The equation of state of the spinless t–V model on the square lattice

Spinless fermions move on an infinite two-dimensional lattice. The bond vectors, in the lattice basis, are (1,0), (0,1). Each site has four bonds.

  H = Σ_bonds [−t T_ij + V n_i n_j],

with T_ij = c†_i c_j + h.c. and n_i = c†_i c_i. Here t = 1 and V = 3. Let e(n) be the ground-state energy per site at n fermions per site. What do bounds on it prove about the chemical potential, the charge gap at n = 1/2 and phase separation?

Bounds are rounded outwards (lower ones down, upper ones up), and the lines' intercepts down. Percentages come from the printed numbers.

Lower bounds come from Anderson's argument. In a symmetry-averaged state equivalent terms have equal means, so one cell of H − μ Σ n_i has the same mean as any cluster operator h with the same total coefficient for each type of term. That mean is at least the lowest level of h over all particle numbers. The coefficients are optimized on the sites 01 02 10 11 12 21, and then on 02 11 12 13 20 21 22 23 24 31 32 33 42, there with T_ij and n_i n_j allowed on further pairs, in 3 s a point. Sites are named by position, so 10 is the site at (1,0). Upper bounds are from mean-field states or strips in matrix-product states of bond dimension up to 64. The gap between the two is given relative to the energy that the upper bound gains over uncorrelated sites, filled at random.

At n = 1/2, with sites numbered from 1 as listed, the coefficients on six sites, at μ = 6, round to
  h = −0.39(T_12 + T_25)/2 − 0.61(T_14 + T_45)/2 − (T_34 + T_46)/2 − 0.13(n_1 n_2 + n_2 n_5)/2 + 5.81(n_1 n_4 + n_4 n_5)/2 + 0.32(n_3 n_4 + n_4 n_6)/2 − 2.84(n_1 + n_5)/2 + 0.07 n_2 − 0.16(n_3 + n_6)/2 − 3.07 n_4.
With 0, 1, 2, … fermions the lowest levels are about 0.00, −3.323, −3.323, −3.26, −3.323, −3.314, 0.00. The proved minimum gives e ≥ −3.3232 + 6 × 0.5 ≥ −0.324. A separate certificate, not shown, has less rounded coefficients, and its own minimum over all particle numbers gives −0.323.

The table's other lower bounds, including all those on 13 sites, come from separate certificates that are not shown. Unless stated otherwise, what follows uses the better lower bound in each row. Each certificate holds at every density, as a line of slope μ below e(n).
n | lower bound, 6 sites | lower bound, 13 sites | upper bound | uncorrelated sites | gap | the better bound's line
1/5 | −0.719 | −0.559 | −0.457 | 0.240 | 15% | −0.325 − 1.171n
1/4 | −0.753 | −0.600 | −0.458 | 0.375 | 17% | −0.482 − 0.472n
1/3 | −0.712 | −0.578 | −0.380 | 0.667 | 19% | −1.009 + 1.293n
2/5 | −0.627 | −0.478 | −0.270 | 0.960 | 17% | −1.148 + 1.675n
1/2 | −0.323 | −0.216 | −0.206 | 1.500 | 0.59% | −3.216 + 6n
3/5 | 0.573 | 0.722 | 0.930 | 2.160 | 17% | −5.473 + 10.325n
2/3 | 1.288 | 1.422 | 1.620 | 2.667 | 19% | −5.715 + 10.705n
3/4 | 2.247 | 2.400 | 2.542 | 3.375 | 17% | −6.954 + 12.471n
4/5 | 2.881 | 3.041 | 3.143 | 3.840 | 15% | −7.496 + 13.171n
Exactly, e(0) = 0 and e(1) = 6.

Since e is convex, its slopes on either side of n lie between those of any chords to a lower and a higher density. The best chords give:
  n = 1/5: μ ≥ (−0.559 − 0)/0.2 ≥ −2.80 and μ ≤ (−0.206 + 0.559)/0.3 ≤ 1.18
  n = 1/4: μ ≥ (−0.600 − 0)/0.25 ≥ −2.40 and μ ≤ (−0.206 + 0.600)/0.25 ≤ 1.58
  n = 1/3: μ ≥ (−0.578 + 0.457)/(2/15) ≥ −0.91 and μ ≤ (−0.206 + 0.578)/(1/6) ≤ 2.24
  n = 2/5: μ ≥ (−0.478 + 0.457)/0.2 ≥ −0.11 and μ ≤ (−0.206 + 0.478)/0.1 ≤ 2.72
  n = 1/2: μ ≥ (−0.216 + 0.380)/(1/6) ≥ 0.98 and μ ≤ (1.620 + 0.216)/(1/6) ≤ 11.02
  n = 3/5: μ ≥ (0.722 + 0.206)/0.1 ≥ 9.28 and μ ≤ (3.143 − 0.722)/0.2 ≤ 12.11
  n = 2/3: μ ≥ (1.422 + 0.206)/(1/6) ≥ 9.76 and μ ≤ (3.143 − 1.422)/(2/15) ≤ 12.91
  n = 3/4: μ ≥ (2.400 + 0.206)/0.25 ≥ 10.42 and μ ≤ (6 − 2.400)/0.25 ≤ 14.40
  n = 4/5: μ ≥ (3.041 + 0.206)/0.3 ≥ 10.82 and μ ≤ (6 − 3.041)/0.2 ≤ 14.80
The charge gap at n = 1/2, the jump of the slope, is at most 11.02 − 0.98 = 10.04. Chords cannot show that it is positive.

If two densities coexist, e is linear between them. That rules out these pairs, and any that enclose them:
  0 and 1/3: mixed with weights 2/5 and 3/5, they have energy at least −0.347, but e(1/5) ≤ −0.457;
  2/5 and 3/5: mixed with weights 1/2 and 1/2, they have energy at least 0.122, but e(1/2) ≤ −0.206;
  2/3 and 1: mixed with weights 3/5 and 2/5, they have energy at least 3.253, but e(4/5) ≤ 3.143.

At a given μ the density minimizes e − μn. A line a + sn and a trial value Φ of e − μn then require a + (s − μ)n ≤ Φ.
  At μ = 1.5 the state with n = 1/2 reaches −0.956, so n ≥ (−0.956 + 0.482)/(−0.472 − 1.5) ≥ 0.24 and n ≤ (−0.956 + 3.216)/(6 − 1.5) ≤ 0.51.
  At μ = 4.5 the state with n = 1/2 reaches −2.456, so n ≥ (−2.456 + 1.148)/(1.675 − 4.5) ≥ 0.46 and n ≤ (−2.456 + 3.216)/(6 − 4.5) ≤ 0.51.
  At μ = 7.5 the state with n = 1/2 reaches −3.956, so n ≥ (−3.956 + 3.216)/(6 − 7.5) ≥ 0.49 and n ≤ (−3.956 + 5.473)/(10.325 − 7.5) ≤ 0.54.
  At μ = 10.5 the state with n = 1/2 reaches −5.456, so n ≥ (−5.456 + 3.216)/(6 − 10.5) ≥ 0.49 and n ≤ (−5.456 + 6.954)/(12.471 − 10.5) ≤ 0.77.